Contact forces on a line: energy bounds for AAAABC with masses 3 : 1 : 1

Particles on a continuous line, at zero total momentum, have H = Σpᵢ²/2mᵢ − Σgᵢⱼ δ(xᵢ − xⱼ), with ħ = 1, masses m_A = 3, m_B = 1 and m_C = 1, and couplings g_AA = 2, g_AB = 3, g_AC = 3 and g_BC = 0. Like particles are bosons. Bound the bottom E of the spectrum of AAAABC, and test its stability.

Bounds given as decimals are rounded outwards (lower ones down, upper ones up), and decimal values of ε down. Percentages come from the printed numbers.

Pairs. If the kinetic energy is shared out as Σaᵢⱼpᵢⱼ², with pᵢⱼ conjugate to xᵢ − xⱼ, each attractive pair contributes at least −g²/4a. With μ the reduced mass, the naive a = 1/(10μ) drops the pairs' overall motion, and Hall and Post's a = (mᵢ + mⱼ)/(2μΣm) does not. Their optimized version also mixes spectators' momenta into each pᵢⱼ (particles are numbered alphabetically). Percentages are gaps to the best upper bound, relative to its size.
The attractive pairs AA, AB and AC get a = (1/15, 2/15, 2/15) and E ≥ 6 × (−15) + 4 × (−135/8) + 4 × (−135/8) = −225 (124%), or a = (1/7, 4/21, 4/21) and E ≥ 6 × (−7) + 4 × (−189/16) + 4 × (−189/16) = −273/2 (36%). With p₁₂ = (p₁ − p₂)/2, p₁₅ = (p₁ − p₅)/2 + (4/21)(p₂ + p₃ + p₄) + (5/21)p₆ and p₁₆ = (p₁ − p₆)/2 + (4/21)(p₂ + p₃ + p₄) + (5/21)p₅, the shares can be a = (0.1227, 0.2292, 0.2292), rounded down, and E ≥ −127.5 (27%).

Orderings. Cut space into the orderings of the particles, and split each contact's g into shares y and y′ for the two orderings that meet there. In one ordering, give the particles numbers u that step up by y from left to right. Completing the squares |∂ᵢΨ + 2mᵢuᵢΨ|², with Σmu shifted to 0, absorbs those shares and leaves the energy ε = −2[Σmu² − (Σmu)²/Σm], so E ≥ min ε. One choice is y = g/2. Another is Barta's, 2mᵢuᵢ = −∂ᵢ ln ψ for ψ = exp(−Σκᵢⱼ|xᵢ − xⱼ|) with κ = μg, and then ε is ψ's local energy. Mirror images are counted together.
Here κ = 3 (AA), 9/4 (AB), 9/4 (AC) and 0 (BC).
ordering | ε for y = g/2 | 2mu from ψ | its ε
AAAABC | −426/7 | −27/2, −15/2, −3/2, 9/2, 9, 9 | −249/2
AAAACB | −426/7 | −27/2, −15/2, −3/2, 9/2, 9, 9 | −249/2
AAABAC | −867/7 | −27/2, −15/2, −3/2, 9/2, 9, 9 | −417/4
AAABCA | −642/7 | −27/2, −15/2, −3/2, 9/2, 9/2, 27/2 | −363/4
AAACAB | −867/7 | −27/2, −15/2, −3/2, 9/2, 9, 9 | −417/4
AAACBA | −642/7 | −27/2, −15/2, −3/2, 9/2, 9/2, 27/2 | −363/4
AABAAC | −922/7 | −27/2, −15/2, 0, 3, 9, 9 | −381/4
AABACA | −1347/7 | −27/2, −15/2, 0, 3, 9/2, 27/2 | −327/4
AABCAA | −102 | −27/2, −15/2, 0, 0, 15/2, 27/2 | −159/2
AACAAB | −922/7 | −27/2, −15/2, 0, 3, 9, 9 | −381/4
AACABA | −1347/7 | −27/2, −15/2, 0, 3, 9/2, 27/2 | −327/4
ABAAAC | −787/7 | −27/2, −9/2, −3, 3, 9, 9 | −195/2
ABAACA | −166 | −27/2, −9/2, −3, 3, 9/2, 27/2 | −84
ACAAAB | −787/7 | −27/2, −9/2, −3, 3, 9, 9 | −195/2
BAAAAC | −66 | −9, −9, −3, 3, 9, 9 | −111
Halving is limited by AABACA, where u = (0, 1, 5/2, 4, 11/2, 7) and E ≥ −2[469/2 − 44²/14] = −1347/7 (91%). Barta's choice is limited by AAAABC, and gives E ≥ −249/2 (24%).

Best shares. Maximizing min ε, with y + y′ ≥ g at each contact, is a convex problem, whose solution is rounded here. The last column compares its multipliers with the orderings' probabilities in the best one-term trial state, each rounded so that they add up to 1.
ordering | y | ε | probability
AAAABC | 1, 1, 1, 3.05, 0 | −101.0 | 0.087 / 0.078
AAAACB | 1, 1, 1, 3.05, 0 | −101.0 | 0.087 / 0.078
AAABAC | 1, 1, 2.1, −0.05, 2.35 | −100.9 | 0.072 / 0.070
AAABCA | 1, 1, 2.31, 0, 0.65 | −101.1 | 0.037 / 0.042
AAACAB | 1, 1, 2.1, −0.05, 2.35 | −100.9 | 0.072 / 0.070
AAACBA | 1, 1, 2.31, 0, 0.65 | −101.1 | 0.037 / 0.042
AABAAC | 1, 1.18, 0.9, 1, 2.48 | −100.8 | 0.071 / 0.070
AABACA | 1, 1.35, 0.69, 1.51, 0.52 | −100.8 | 0.038 / 0.042
AABCAA | 1, 1.49, 0, 1.49, 1 | −101.1 | 0.032 / 0.034
AACAAB | 1, 1.18, 0.9, 1, 2.48 | −100.8 | 0.071 / 0.069
AACABA | 1, 1.35, 0.69, 1.51, 0.52 | −100.8 | 0.038 / 0.042
ABAAAC | 0.29, 1.82, 1, 1, 2.58 | −101.1 | 0.083 / 0.085
ABAACA | 0.42, 1.65, 1, 1.65, 0.42 | −100.8 | 0.045 / 0.051
ACAAAB | 0.29, 1.82, 1, 1, 2.58 | −101.1 | 0.083 / 0.085
BAAAAC | 2.71, 1, 1, 1, 2.71 | −100.9 | 0.147 / 0.142
So E ≥ −101.1, and with six decimals in y, E ≥ −100.91 (0.39%, 0.1 s).

Upper bounds. The state exp(−Σ c × gap between neighbours) is continuous if each rate c depends only on the two groups that the gap separates, and an ordering then has weight Π1/c, as does its mirror image.
Barta's ψ has c = 27/2 (A|AAABC), 9 (B|AAAAC), 9 (C|AAAAB), 21 (AA|AABC), 18 (AB|AAAC), 18 (AC|AAAB), 18 (BC|AAAA), 45/2 (AAA|ABC) and 21 (AAB|AAC), and the weighted mean of its ε gives E ≤ −99.8. Rates (14, 8.4, 8.4, 22, 18, 18, 16, 22, 22) give −100.21, and a sum of six such terms gives −100.52 (8.1 s).

Result. The same method bounds the fragments, whose energies are the break-up thresholds. For the whole cluster, −100.91 ≤ E ≤ −100.52. The thresholds obey E(AAAAB) ≥ −64.44, E(AAAAC) ≥ −64.44, E(AAABC) ≥ −54.56 and E(AAAB) + E(AC) ≥ −36.01, and the rest are no lower than the last, so AAAABC is stable by at least 36.